Freezing one spin at a time: a lower bound for an acyclic C₁₄H₁₆ dianion in the Hubbard model

The neutral parent is C₁₄H₁₆, with the SMILES C=CC(C=C)=CC=CC=C(C=C)C=C. Its 14 carbons, numbered in that order, have one π orbital each, and the 13 bonds are 1–2–3–4–5, 6–7–…–12, 13–14, 3–6 and 10–13. The Hamiltonian is H = −Σ tᵢⱼhᵢⱼ + U Σ nᵢ↑nᵢ↓, where hᵢⱼ = Σσ (c†ᵢσ cⱼσ + h.c.) hops along a bond. The hopping tᵢⱼ is 0.9 on 2–3, 3–4, 6–7, 8–9, 10–11 and 10–13, and 1.1 on the other bonds, with U = 2.

We bound E₀, the lowest energy of this finite lattice model with 16 π electrons, from below using only 14×14 matrices.

Bounds are rounded outwards (lower ones down, upper ones up), unless marked “about”. Gaps and percentages come from the printed numbers.

The Hückel levels are ±2.070, ±1.945, ±1.439, ±1.100 (twice), ±0.808 and ±0.344, so 16 free electrons close a shell below a gap of 0.464. Minimizing the one-body part and the interaction separately gives about −12.92. From above, the best determinant found, which breaks spin symmetry with |n↑ − n↓| up to 0.10, gives −7.750 and a matrix-product state of bond dimension 200 gives E₀ ≤ −8.721, a correlation energy of 0.971.

Every multiplet has a state with eight electrons of each spin. Write H = H↑ + H↓, where H↑ has the up spins' one-body terms and half of the interaction. The down electrons don't move in H↑ (a Falicov–Kimball model), so its minimum is found by freezing them on eight atoms, raising those by 1, and filling the lowest eight levels. H↓ has the same minimum. There are 3,003 patterns, in 574 symmetry classes, and all were bounded in interval arithmetic in 0.05 s. These are the lowest eight and the highest two. A bond is cut if just one of its ends holds a frozen electron.

frozen on | equivalent patterns | bonds cut | moving electrons there | energy ≥
{1, 2, 3, 4, 6, 8, 11, 13} | 4 | 8 | 3.41 | −4.5987
{2, 3, 4, 6, 8, 10, 11, 13} | 2 | 8 | 3.38 | −4.5848
{2, 3, 4, 6, 8, 9, 11, 13} | 2 | 9 | 3.43 | −4.5841
{2, 3, 4, 6, 7, 8, 11, 13} | 2 | 7 | 3.39 | −4.5822
{1, 2, 4, 5, 6, 8, 11, 13} | 2 | 10 | 3.46 | −4.5821
{2, 4, 6, 7, 8, 9, 11, 13} | 1 | 10 | 3.45 | −4.5817
{1, 2, 4, 6, 8, 9, 11, 13} | 4 | 11 | 3.47 | −4.5765
{1, 2, 4, 6, 8, 10, 11, 13} | 4 | 10 | 3.43 | −4.5729
{1, 2, 3, 6, 7, 8, 9, 10} | 4 | 3 | 4.05 | −4.0698
{1, 2, 3, 5, 6, 7, 8, 9} | 4 | 3 | 4.14 | −4.0609

With {1, 2, 3, 4, 6, 8, 11, 13} frozen, the filled levels are −1.733, −1.241, −0.915, −0.708, −0.554, −0.368, 0.283 and 0.637, and the next is 1.472. Before rounding, the filled levels add up to the table's first energy, so E₀ ≥ 2×(−4.5987) = −9.1974. That closes 89% of the distance from −12.92 to the upper bound and leaves 49% of the correlation energy.

Nothing yet makes the frozen and the moving electrons share one density, as the two spins do at Sᶻ = 0 in any multiplet. Adding Σ wᵢ(nᵢ↑ − nᵢ↓) to H↑ and subtracting it from H↓ leaves H unchanged, and keeps the halves mirror images. A moving electron now pays wᵢ and a frozen one −wᵢ. The table gives mean densities per spin and atom for the pattern above, each rounded on its own, and tuned values of w, with w₁ = 0.

equivalent atoms | frozen | moving | trial state | w
1, 5, 12, 14 | 1/4 | 0.71 | 0.57 | 0
2, 4, 11, 13 | 1 | 0.38 | 0.54 | −0.06
3, 10 | 1/2 | 0.65 | 0.61 | −0.01
6, 9 | 1/2 | 0.60 | 0.58 | 0.02
7, 8 | 1/2 | 0.57 | 0.59 | −0.01

lowest patterns now | bonds cut | filled levels' sum ≥ | Σw over the pattern | energy ≥
{1, 2, 3, 5, 6, 8, 11, 13} | 9 | −4.6548 | −0.18 | −4.4748
{1, 3, 5, 6, 8, 9, 11, 13} | 11 | −4.5700 | −0.1 | −4.4700
{1, 3, 5, 6, 8, 10, 11, 13} | 10 | −4.5990 | −0.13 | −4.4690
{1, 2, 4, 6, 9, 11, 12, 13} | 10 | −4.6688 | −0.2 | −4.4688
{1, 2, 4, 6, 8, 9, 11, 13} | 11 | −4.6769 | −0.21 | −4.4669
{1, 3, 4, 6, 8, 9, 11, 13} | 10 | −4.6253 | −0.16 | −4.4653

So E₀ ≥ 2×(−4.4748) = −8.9496, and the gap shrinks by 52%, to 24% of the correlation energy. For other U and electron numbers N the same steps give:

U | N | a lowest pattern at w = 0 | bonds cut | E₀ ≥ | with tuned w | E₀ ≤ (determinant)
−4 | 16 | {1, 3, 5, 6, 8, 10, 12, 14} | 12 | −40.623 | −40.293 | −37.826
0.5 | 16 | {1, 2, 4, 6, 8, 9, 11, 13} | 11 | −14.806 | −14.720 | −14.627
4 | 16 | {2, 3, 4, 6, 8, 10, 11, 13} | 8 | −3.065 | −2.675 | 0.047
8 | 16 | {2, 3, 4, 6, 9, 10, 11, 13} | 6 | 6.810 | 7.416 | 10.674
16 | 16 | {2, 3, 4, 6, 9, 10, 11, 13} | 6 | 23.971 | 24.622 | 27.687
2 | 14 | {1, 3, 5, 7, 9, 11, 13} | 13 | −12.270 | −12.270 | −10.639
2 | 18 | {1, 2, 3, 4, 7, 8, 10, 11, 13} | 7 | −5.191 | −4.934 | −3.701